Effective mass along ∇z from the ground state's density, in a monoclinic lattice with space group Pc

In the infinite continuum, H = −∇² + (∇²√ρ)/√ρ has ground state √ρ, where

ρ = 1 − 0.1 C₁ + 0.1 C₂ + 0.4 C₃ − 0.4 C₄
C₁ = cos x
C₂ = sin x
C₃ = cos x cos y
C₄ = sin y cos z

The coordinates are the phases of the reciprocal basis vectors, in which ∇² = ∂x² + 0.5∂x∂z + 1.25∂y² + 1.5∂z². For small k along ∇z the lowest band is φ|k|². Bound φ = m/m*, which is also a mean-field condensate's superfluid fraction at this density.

Bounds and percentage ranges are rounded outwards (lower limits down, upper ones up). Percentages come from the printed numbers.

For periodic u, the state √ρ exp(iκ(z + u)) has energy κ²J, where J = ⟨ρ|∇(z + u)|²⟩ is a mean over the cell. The best u is exact to order κ², so φ = min J/1.5. Subdividing the cell proves 0.32 ≤ ρ ≤ 1.68, so φ ≥ 0.32. By Cauchy–Schwarz, any conserved current also gives a lower bound. A uniform one gives φ ≥ 1/⟨1/ρ⟩ ≥ 0.89. At fixed z, ρ averages to 1, so no u(z) improves on φ ≤ 1.

Any u has a residual r = ∇·ρ∇(z + u), and correcting it would lower J by exactly ⟨r (−∇·ρ∇)⁻¹ r⟩. Replacing ρ there by its extremes puts the minimum between J − R/0.32 and J − R/1.68, where R = ⟨r (−∇²)⁻¹ r⟩. These 18 waves are needed, with −∇²f = tf:

wave | t | mean square
f₁ = cos x | 1 | 1/2
f₂ = sin x | 1 | 1/2
f₃ = sin x cos y | 2.25 | 1/4
f₄ = sin y sin z | 2.75 | 1/4
f₅ = cos y | 1.25 | 1/2
f₆ = sin(x − z) sin y | 3.25 | 1/4
f₇ = cos(x − z) sin y | 3.25 | 1/4
f₈ = cos 2x | 4 | 1/2
f₉ = sin 2x | 4 | 1/2
f₁₀ = sin(x + z) sin y | 4.25 | 1/4
f₁₁ = cos(x + z) sin y | 4.25 | 1/4
f₁₂ = cos 2x cos y | 5.25 | 1/4
f₁₃ = sin 2x cos y | 5.25 | 1/4
f₁₄ = sin 2z | 6 | 1/2
f₁₅ = sin(x − z) sin 2y | 7 | 1/4
f₁₆ = sin(x + z) sin 2y | 8 | 1/4
f₁₇ = sin 2x cos 2y | 9 | 1/4
f₁₈ = cos 2y sin 2z | 11 | 1/4

∇z·∇C₁ = −0.25 f₂, ∇z·∇C₂ = 0.25 f₁, ∇z·∇C₃ = −0.25 f₃ and ∇z·∇C₄ = −1.5 f₄. So u = 0 has r = 0.025 f₁ + 0.025 f₂ − 0.1 f₃ + 0.6 f₄ and R = 0.025²×(1/2)/1 + 0.025²×(1/2)/1 + 0.1²×(1/4)/2.25 + 0.6²×(1/4)/2.75 ≈ 0.0344634, giving 0.928 ≤ φ ≤ 0.987. Next vary u in f₁, f₂, f₃ and f₄.

−∇·(C₁∇f₁) = f₈
−∇·(C₂∇f₁) = f₉
−∇·(C₃∇f₁) = f₁₂
−∇·(C₄∇f₁) = (3/8) f₇ + (5/8) f₁₁
−∇·(C₁∇f₂) = f₉
−∇·(C₂∇f₂) = −f₈
−∇·(C₃∇f₂) = f₁₃
−∇·(C₄∇f₂) = (3/8) f₆ + (5/8) f₁₀
−∇·(C₁∇f₃) = (13/8) f₁₃
−∇·(C₂∇f₃) = (5/8) f₅ − (13/8) f₁₂
−∇·(C₃∇f₃) = (1/2) f₉ + (9/8) f₁₇
−∇·(C₄∇f₃) = (13/16) f₁₅ + (15/16) f₁₆
−∇·(C₁∇f₄) = −(5/4) f₆ + (3/2) f₁₀
−∇·(C₂∇f₄) = (5/4) f₇ − (3/2) f₁₁
−∇·(C₃∇f₄) = −(15/16) f₁₅ + (17/16) f₁₆
−∇·(C₄∇f₄) = (3/4) f₁₄ − (11/8) f₁₈

With coefficients c₁, c₂, c₃ and c₄, J = 1.5 − 0.025 c₁ − 0.025 c₂ + 0.05 c₃ − 0.3 c₄ + 0.5 c₁² + 0.5 c₂² + 0.5625 c₃² + 0.6875 c₄². Near its minimum, u = 0.03 f₁ + 0.03 f₂ − 0.04 f₃ + 0.22 f₄ has J ≈ 1.46558 and
r = −0.005 f₁ − 0.005 f₂ − 0.01 f₃ − 0.005 f₄ + 0.0025 f₅ − 0.023 f₆ − 0.023 f₇ + 0.006 f₈ + 0.008 f₉ + 0.0405 f₁₀ + 0.0405 f₁₁ − 0.0185 f₁₂ − 0.0185 f₁₃ + 0.066 f₁₄ + 0.0695 f₁₅ − 0.1085 f₁₆ + 0.018 f₁₇ − 0.121 f₁₈.
Then R ≈ 0.001605 (its largest parts being 23% from f₁₆, 23% from f₁₄ and 21% from f₁₈), so 0.9737 ≤ φ ≤ 0.9765. The best u has the symmetry of ∇z·∇ρ, and all such waves up to a cutoff give:

symmetrized waves in u | J/1.5 ≤ | φ ≥ | φ ≤ | width/(1 − φ) | time
7 with t ≤ 2.75 | 0.9771 | 0.9738 | 0.9765 | 11% | 1 ms
18 with t ≤ 5.75 | 0.9769 | 0.9741 | 0.9764 | 9.5% | 1 ms
44 with t ≤ 9 | 0.97616 | 0.97530 | 0.97600 | 2.9% | 6 ms
99 with t ≤ 16 | 0.975886 | 0.975801 | 0.975870 | 0.29% | 7 ms
222 with t ≤ 27 | 0.9758554 | 0.9758501 | 0.9758544 | 0.018% | 29 ms
466 with t ≤ 45 | 0.97585338 | 0.97585314 | 0.97585333 | 0.00079% | 31 ms

So 1.02474415 ≤ m*/m ≤ 1.02474436. Second order in ρ − 1 gives 1 − 0.0344634/1.5, which is provably too high, by 4.8% to 4.9% of 1 − φ. Along ∇x, φ lies in [0.9698, 0.9699], so that direction is heavier. Along ∇y, φ lies in [0.9573, 0.9574], so that direction is heavier.

Changing the modulation gives:

ρ | second order | certified φ
1 − 0.05 C₁ + 0.05 C₂ + 0.2 C₃ − 0.2 C₄ | 0.9943 | [0.9941, 0.9942]
1 + 0.1 C₂ + 0.4 C₃ − 0.4 C₄ | 0.9772 | [0.9762, 0.9763]
1 − 0.1 C₁ + 0.4 C₃ − 0.4 C₄ | 0.9772 | [0.9761, 0.9762]
1 − 0.1 C₁ + 0.1 C₂ − 0.4 C₄ | 0.9778 | [0.9770, 0.9771]
1 − 0.1 C₁ + 0.1 C₂ + 0.4 C₃ | 0.9988 | [0.9988, 0.9989]